A particle in a convex hexagon

The vertices are A(0, 0), B(6, 0), C(7, 3), D(6, 5), E(2, 6) and F(0, 2). Bound the lowest eigenvalue λ of the continuum −∇² with hard walls.

Bounds are rounded outwards (lower ones down, upper ones up), and mean energies are rounded up. Gaps and errors come from the printed bounds.

Each side has a linear function d that vanishes on it, and a point's distance from it is d/|∇d|.

side | function | length | value at (4, 3) | length/distance
AB | d₁ = y | 6 | 3 | 2
BC | d₂ = y + 18 − 3x | √10 | 9 | 10/9
CD | d₃ = 17 − 2x − y | √5 | 6 | 5/6
DE | d₄ = 26 − x − 4y | √17 | 10 | 17/10
EF | d₅ = 2x + 2 − y | 2√5 | 7 | 10/7
FA | d₆ = x | 2 | 4 | 1/2

The area is S = 32.5, the perimeter P = 21.9936, and the last column adds up to Q = 7.5730. As 9d₁ + 2d₄ + d₅ = 54, the inradius is R ≤ 54/(9 + 2√17 + √5) ≤ 2.772. With j = 2.4048255… the first zero of J₀, the classical inequalities for convex regions give:

name | inequality | bound
Hersch | λ ≥ (π/2R)² | 0.3211
Makai | λ ≥ (πP/4S)² | 0.2824
Faber–Krahn | λ ≥ πj²/S | 0.5590
Pólya–Szegő | λ ≤ j²Q/2S | 0.6738
Pólya | λ ≤ (πP/2S)² | 1.130

Next, |∇ψ|² = (∂yψ)² + (∂xψ)². The longest chords in these directions are 6×(0, 1) (between E and (2, 0)) and (20/3)×(1, 0) (between F and (20/3, 2)). On a chord t×v, the squared derivative along v costs at least π²/t², so λ ≥ π²(1/36 + 9/400) ≥ 0.4962.

Barta's bound is the infimum of −∇²φ/φ for a positive φ. With φ = d₁^0.9 d₂^0.5 d₃^0.5 d₄^0.7 d₅^0.8 d₆^0.2 that ratio is

0.09/d₁² + 2.5/d₂² + 1.25/d₃² + 3.57/d₄² + 0.8/d₅² + 0.16/d₆² − 0.9/(d₁d₂) + 0.9/(d₁d₃) + 5.04/(d₁d₄) + 1.44/(d₁d₅) − 2.5/(d₂d₃) + 0.7/(d₂d₄) + 5.6/(d₂d₅) + 0.6/(d₂d₆) − 4.2/(d₃d₄) + 2.4/(d₃d₅) + 0.4/(d₃d₆) − 2.24/(d₄d₅) + 0.28/(d₄d₆) − 0.64/(d₅d₆).

Exact Bernstein coefficients on 19 triangles show it to be at least 0.412. At (3.8, 3), where d = (3, 9.6, 6.4, 10.2, 6.6, 3.8), it is 0.4131. This bound is below Faber–Krahn's.

Crouzeix–Raviart elements prove λ₂ ≥ 1.36, so Temple's bound is mean − variance/(1.36 − mean). The trial states are d₁d₂d₃d₄d₅d₆ times a polynomial. The mean energy and variance below belong to the polynomial that is best for Temple, and Rayleigh's upper bound has its own.

degree | terms | mean | variance | Temple | Rayleigh | gap/Rayleigh | time
0 | 1 | 0.65723 | 0.17524 | 0.4078 | 0.65723 | 38% | 9 ms
1 | 3 | 0.6204 | 0.0976 | 0.4884 | 0.6193 | 21% | 10 ms
2 | 6 | 0.6157 | 0.0868 | 0.4990 | 0.6081 | 18% | 10 ms
4 | 15 | 0.6145 | 0.0619 | 0.5314 | 0.6031 | 12% | 20 ms
6 | 28 | 0.6108 | 0.0475 | 0.5473 | 0.6017 | 9.0% | 30 ms
8 | 45 | 0.60913 | 0.03803 | 0.5584 | 0.60124 | 7.1% | 60 ms

Lehmann–Goerisch with 621 quintic finite-element functions gives 0.6008804 ≤ λ ≤ 0.6008811. Measured from the latter, Temple's error at degree 8 is about 120 times Rayleigh's. At F, with 153.4°, ψ grows as r^1.17, but these polynomials as r².